Barta bounds for the 3dδ level of He⁺ beside an antiproton at R = 10

An electron in ℝ³ has H = −½Δ − 2/r_A + 1/r_B in atomic units, with A and B fixed 10 apart. With ξ = (r_A+r_B)/10 and η = (r_B−r_A)/10, 3dδ is ρ²e^(2iφ)f(ξ)g(η), in cylindrical ρ and φ, where f has no node and g has no node. We enclose its energy E without any integral.

Bounds are rounded outwards (lower ones down, upper ones up). Gaps come from the printed bounds.

For E = −(1/50)p², 2r_Ar_B(H−E) acts on fg as the sum of
X = −(ξ²−1)∂² − 6ξ∂ + p²(ξ²−1) − 10ξ and Y = −(1−η²)∂² + 6η∂ + p²(1−η²) − 30η.
X's lowest eigenvalue α and Y's lowest β grow with p and cancel at 3dδ, so α + β ≥ 0 at some p proves E ≥ −(1/50)p². By Barta's inequality they lie within the ranges of Xf/f and Yg/g for positive trial functions.

From below, take p = 2.585, t = (ξ−1)/(ξ+1) in [0,1), and f = (ξ+1)^(−1.06) e^(−2.585ξ)h(t). Then Xf/f has the term (5.17×1.94 − 10)ξ ≥ 0.0298, and the rest is 8.6602 + 0.9964t − [t(1−t)²h″ + (3 − 14.46t + 1.12t²)h′]/h. Put h = exp(∫v dt) with v = −0.07. That makes the rest
8.8702 − 0.0207t + 0.0882t² − 0.0049t³,
whose turning and end values are 8.8702 at t = 0, 8.8690 at 0.12 and 8.9328 at 1. Adding the ξ term's 0.0298, α ≥ 8.898.
Put g = exp(∫v dη) with v = 4.01 − 0.66η + 0.18η². Then Yg/g = 6.6822 − 30η − 6.6822η² − (1−η²)(15.4201 − 4.9332η + 1.8792η² − 0.2376η³ + 0.0324η⁴) + 6η(4.01 − 0.66η + 0.18η²)
= −8.7379 − 1.0068η + 2.8987η² − 3.6156η³ + 1.8468η⁴ − 0.2376η⁵ + 0.0324η⁶,
whose turning and end values are 0.9000 at η = −1, −8.8637 at 0.36 and −8.8200 at 1. So β ≥ −8.864, α + β ≥ 0.034, and E ≥ −(1/50)(2.585)² ≥ −0.13365. Here and below, coefficients are shown rounded, but each step and value uses the exact ones.

From above, take p = 2.56, and f = (ξ+1)^(−1.05) e^(−2.56ξ)h(t). Then Xf/f has the term (5.12×1.95 − 10)ξ ≤ −0.016, and the rest is 8.526 + 0.9975t − [t(1−t)²h″ + (3 − 14.34t + 1.1t²)h′]/h. Put h = exp(∫v dt) with v = −0.08. That makes the rest
8.766 − 0.1561t + 0.1008t² − 0.0064t³,
whose turning and end values are 8.7660 at t = 0, 8.7022 at 0.84 and 8.7043 at 1. Adding the ξ term's −0.016, α ≤ 8.750.
Put g = exp(∫v dη) with v = 4.35 − 1.47η + 0.65η². Then Yg/g = 6.5536 − 30η − 6.5536η² − (1−η²)(17.4525 − 11.489η + 7.8159η² − 1.911η³ + 0.4225η⁴) + 6η(4.35 − 1.47η + 0.65η²)
= −10.8989 + 7.589η − 5.737η² − 5.678η³ + 7.3934η⁴ − 1.911η⁵ + 0.4225η⁶,
whose turning and end values are −8.8200 at η = −1, −15.1673 at −0.61, −8.8075 at 0.59, −8.9114 at 0.87 and −8.8200 at 1. So β ≤ −8.807, α + β ≤ −0.057, and E ≤ −(1/50)(2.56)² ≤ −0.1310.

At p = 2.585, α's floor 8.898 becomes 8.69 without the coefficient −0.07. At p = 2.585, β's floor −8.864 becomes −32.88 without the coefficient 4.01, −10.55 without the coefficient −0.66 and −9.90 without the coefficient 0.18.

Tuning p and the polynomials in the two exponents, of the listed degrees in t and η, gives these bounds on E. It starts from a fit to the finite-difference results below. The slack is how far the floors lie under α and β at the true p.
degrees | lower | upper | gap/(−E) | slack under α, β | time
0, 0 | −0.639 | none | – | 0.2, 21 | 3 ms
0, 1 | −0.138 | −0.055 | 62% | 0.2, 0.2 | 20 ms
1, 2 | −0.1335 | −0.1269 | 5.0% | 0.0007, 0.04 | 50 ms
1, 3 | −0.1331 | −0.1318 | 0.98% | 0.0007, 0.004 | 70 ms
2, 4 | −0.13305 | −0.13291 | 0.11% | 1×10⁻⁵, 0.0009 | 0.1 s
3, 6 | −0.1330295 | −0.1330247 | 0.0036% | <10⁻⁶, 5×10⁻⁵ | 0.2 s
4, 8 | −0.13302901 | −0.13302861 | 0.00030% | <10⁻⁶, 1×10⁻⁵ | 0.2 s

Finite differences, uncertified, give E ≈ −0.133029 and α = −β ≈ 8.869. At degree 3, the best Yg/g touches its floor at 0.38 (weight 0.31) and 0.78 (weight 0.69), the weights being the Lagrange multipliers of the search for the highest floor. As a distribution these have ⟨η⟩ = 0.66 and ⟨η²⟩ = 0.46, against the true 0.66 and 0.47.